Building the Kantorovich potential of three electrons on 6 sites of a simple cubic lattice

A finite lattice model has three electrons, at most one per site. The sites are A (2,0,0), B (1,1,0), C (2,1,0), D (0,2,0), E (1,2,0), F (1,2,1). The Coulomb pair energy 60/r is rounded to w = 60, 42, 35, 27, 24, 21 at squared distances r² = 1, 2, 3, 5, 6, 8. The mean occupations are ρ = A 0.6, B 0.4, C 0.8, D 0.4, E 0.2, F 0.6. A plan is a mixture of configurations (lists of occupied sites) with these means, and V is the least mean repulsion of any plan. No quantum state with these occupations has less.

The pair energies are
   B  C  D  E  F
A 42 60 21 27 24
B    60 42 60 42
C       27 42 35
D          60 42
E             60

Given any potential u on the sites, call a configuration's repulsion minus its sum of u its net energy. If c is the lowest of the 20 net energies, averaging gives V ≥ c + Σ u_i ρ_i. Start from u = 0. The lowest configuration is ADF, so V ≥ c = 21 + 24 + 42 = 87.

If every lowest configuration has at most k electrons in a set S, but ρ(S) > k, raising u on S by δ gains δ(ρ(S) − k), until a fuller configuration ties. Each step scans many sets for an S with a large gain. It lists the configurations that are lowest, then one that ties with them soonest and its present net energy. A site written twice counts double, and is raised by 2δ.
1. S = BCE has ρ = 1.4 but gets none from ADF. CDF has 1 there, at 104, so δ = 17. Now u = (0, 17, 17, 0, 17, 0), c = 87, V ≥ 110.8.
2. S = BCE has ρ = 1.4 but gets at most 1 from ADF, CDF. ABE has 2 there, at 129 − 17 − 17 = 95, so δ = 8. Now u = (0, 25, 25, 0, 25, 0), c = 79, V ≥ 114.
3. S = ABCF has ρ = 2.4 but gets at most 2 from ABE, ACE, BCD, CDE, CDF. ABF has 3 there, at 108 − 25 = 83, so δ = 4. Now u = (4, 29, 29, 0, 25, 4), c = 71, V ≥ 115.6.
4. S = ABCCF has ρ = 3.2 but gets at most 3 from ABE, ABF, ACE, BCD, CDF. BCF has 4 there, at 137 − 29 − 29 − 4 = 75, so δ = 4. Now u = (8, 33, 37, 0, 25, 8), c = 59, V ≥ 116.4.
5. S = AABCCDF has ρ = 4.2 but gets 4 from ABF, ACE, BCD, BCF, CDF. ACD has 5 there, at 108 − 8 − 37 = 63, so δ = 4. Now u = (16, 37, 45, 4, 25, 12), c = 43, V ≥ 117.2.

The lowest configurations can now be mixed into ρ, and such a plan attains the bound:
probability | configuration | repulsion | sum of u
0.2 | ABF | 42 + 24 + 42 = 108 | 65
0.2 | ACD | 60 + 21 + 27 = 108 | 65
0.2 | ACE | 60 + 27 + 42 = 129 | 86
0.2 | BCF | 60 + 42 + 35 = 137 | 94
0.2 | CDF | 27 + 35 + 42 = 104 | 61
Hence V = 0.2·108 + 0.2·108 + 0.2·129 + 0.2·137 + 0.2·104 = 117.2, which is 33.64 below the mean field, Σ_{i<j} w_ij ρ_i ρ_j = 150.84. Relative to that 33.64, the gap was 90% initially, 19% after step 1, 4.8% after step 3 and 2.4% after step 4.